Bound states of a waveguide junction with three leads

· ↑ ·
← A B
· ↓ ·

The lettered columns are 3 and 5 wide, and the row is 5 high. Each arrow continues its row or column to infinity. With hard walls, bound the eigenvalues λₙ of −∇² below the continuum.

Bounds are rounded outwards (lower ones down, upper ones up). Gaps and percentages come from the printed numbers.

The leads are 3 and 5 wide, so the continuum's edge is π²/25 = 0.3947842. Cutting off the leads and separating these pieces, with Neumann conditions on all sides that aren't entirely wall, can only lower any level that lies below the edge:

piece | size | hard on | levels/π²
A | 3×5 | no side | 0 + 0 = 0; too high: 0 + (1/5)² = 1/25
B | 5×5 | right, bottom, top | too high: (1/10)² + (1/5)² = 1/20

With one value below 1/25, at most one level lies there. Hard walls around AB give 89/1600, too high to show binding.

Cut each lead off. A hard wall at the cut raises the levels. A Robin wall with the coefficient κ = √(t − ε), where t is that lead's threshold, can only lower any level that lies below the energy ε. With ε at the edge, finite elements (Lehmann–Goerisch from below, Ritz from above) bracket the count:

lead kept, in widths | Robin levels ≥ | hard levels ≤ | count | time
0 | 0.2897, 0.6883 | 0.5491 | 0 to 1 | 0.4 s
1/2 | 0.3512, 0.5872 | 0.4080 | 0 to 1 | 0.3 s
3/2 | 0.3632, 0.4508 | 0.3704, 0.5464 | 1 | 0.5 s

Putting ε at the level gives the lower bound below, and trial tails that decay at the rate κ give the upper one. Binding is the edge minus the upper bound.

n | widest lead's κ | lower | upper | binding/edge | gap/binding
1 | 0.1688 | 0.366253 | 0.366263 | 7.22% | 0.035%

So exactly one level lies below the edge.